The order of levels in an octic potential in three dimensions

A particle in three dimensions has H = −∇² + V with V = r⁸ (ħ²/2m = 1). Let E(n, ℓ) be the level with n radial nodes and angular momentum ℓ ≥ 0. Place E(1, 0) among the nodeless levels E(0, ℓ).

Bounds are rounded outwards (lower ones down, upper ones up). Percentages come from the rounded numbers as printed.

Sector ℓ = 0. Here ∇²ψ = ψ″ + 2ψ′/r, with weight r². Let ξ = P exp(−∫W dr) have one node. States that vanish at ξ's node form a subspace of codimension one, on which Barta's argument works on each side, so E(1, 0) ≥ inf U with U = Hξ/ξ = V + div W − W² + (2WP′ − ∇²P)/P and div W = W′ + 2W/r. W is chosen to cancel the pole, and primes mean d/dr. Take P = r² − 7/12 and W = r³ + 23r/12 + 1/(24r). Then
  2WP′ − ∇²P = 4r⁴ + 23r²/3 − 35/6 = (4r² + 10)(r² − 7/12)
  V + div W − W² = r⁸ − r⁶ − 23r⁴/6 + 179r²/144 + 805/144 + 23/(576r²)
  U = r⁸ − r⁶ − 23r⁴/6 + 755r²/144 + 2245/144 + 23/(576r²)
  r²(U − 131/8) = r¹⁰ − r⁸ − 23r⁶/6 + 755r⁴/144 − 113r²/144 + 23/576 = (r² − 1/12)²[r²(r² − 3/2)² + (13/6)(r² − 23/16)² + 1499/13824] + 149r²/20736 + 503/62208 ≥ 0
so E(1, 0) ≥ 131/8 > 16.37.

Take φ = e^(−2r²) and the orthogonal χ = (r² − 3/8)φ. Matrix elements are taken as (g, Hh) = ∫(g′h′ + Vgh). Averaging over the normalized φ², ⟨rⁿ⁺²⟩/⟨rⁿ⟩ = (n + 3)/8, so ⟨r²⟩ = 3/8, ⟨r⁴⟩ = 15/64, ⟨r⁶⟩ = 105/512, ⟨r⁸⟩ = 945/4096, ⟨r¹⁰⟩ = 10395/32768 and ⟨r¹²⟩ = 135135/262144. Then
  (φ, Hφ) = ⟨r⁸ + 16r²⟩ = 945/4096 + 6 = 25521/4096
  (φ, Hχ) = ⟨r¹⁰ − 3r⁸/8 + 16r⁴ − 14r²⟩ = 10395/32768 − 2835/32768 + 15/4 − 21/4 = −5199/4096
  (χ, Hχ) = ⟨r¹² − 3r¹⁰/4 + 9r⁸/64 + 16r⁶ − 28r⁴ + 49r²/4⟩ = 135135/262144 − 31185/131072 + 8505/262144 + 105/32 − 105/16 + 147/32 = 212667/131072
  ‖χ‖² = ⟨r⁴ − 3r²/4 + 9/64⟩ = 15/64 − 9/32 + 9/64 = 3/32
The Ritz values solve (E − 25521/4096)(E − 70889/4096) = 9009867/524288, so E(0, 0) ≤ 48205/4096 − √((5671/1024)² + 9009867/524288) < 4.86 and E(1, 0) ≤ 48205/4096 + √((5671/1024)² + 9009867/524288) < 18.69.

Sector ℓ = 2, where ψ = r²f(r) times a harmonic and the weight is r⁶. The state f = e^(−ar²/2) has ⟨rⁿ⁺²⟩/⟨rⁿ⟩ = (n + 7)/(2a), and kinetic energy 7a/2. So ⟨H⟩ = 7a/2 + 9009/(16a⁴), which has a minimum near a = 3.65, and a = 7/2 gives E(0, 2) ≤ 49/4 + 1287/343 = 21955/1372 < 16.01.

Sector ℓ = 4, where ψ = r⁴f(r) times a harmonic and the weight is r¹⁰. Here H ≥ inf U with U = V + div W − W² and div W = W′ + 10W/r. For W = 4r,
  div W = 44 and W² = 16r²
  U = r⁸ − 16r² + 44
  U − 374/15 = r⁸ − 16r² + 286/15 = (r⁴ − 5/2)² + 5(r² − 8/5)² + 1/60 ≥ 0
so E(0, 4) ≥ 374/15 > 24.93.

So E(0, 2) < E(1, 0) < E(0, 4), with 16.37 ≤ E(1, 0) ≤ 18.69, a width of 18% of its numerical height above E(0, 0). These bounds don't place E(0, 3). Numerically (uncertified), E(1, 0) ≈ 17.343, E(0, 0) ≈ 4.756, E(0, 2) ≈ 15.166, E(0, 3) ≈ 21.769 and E(0, 4) ≈ 29.195.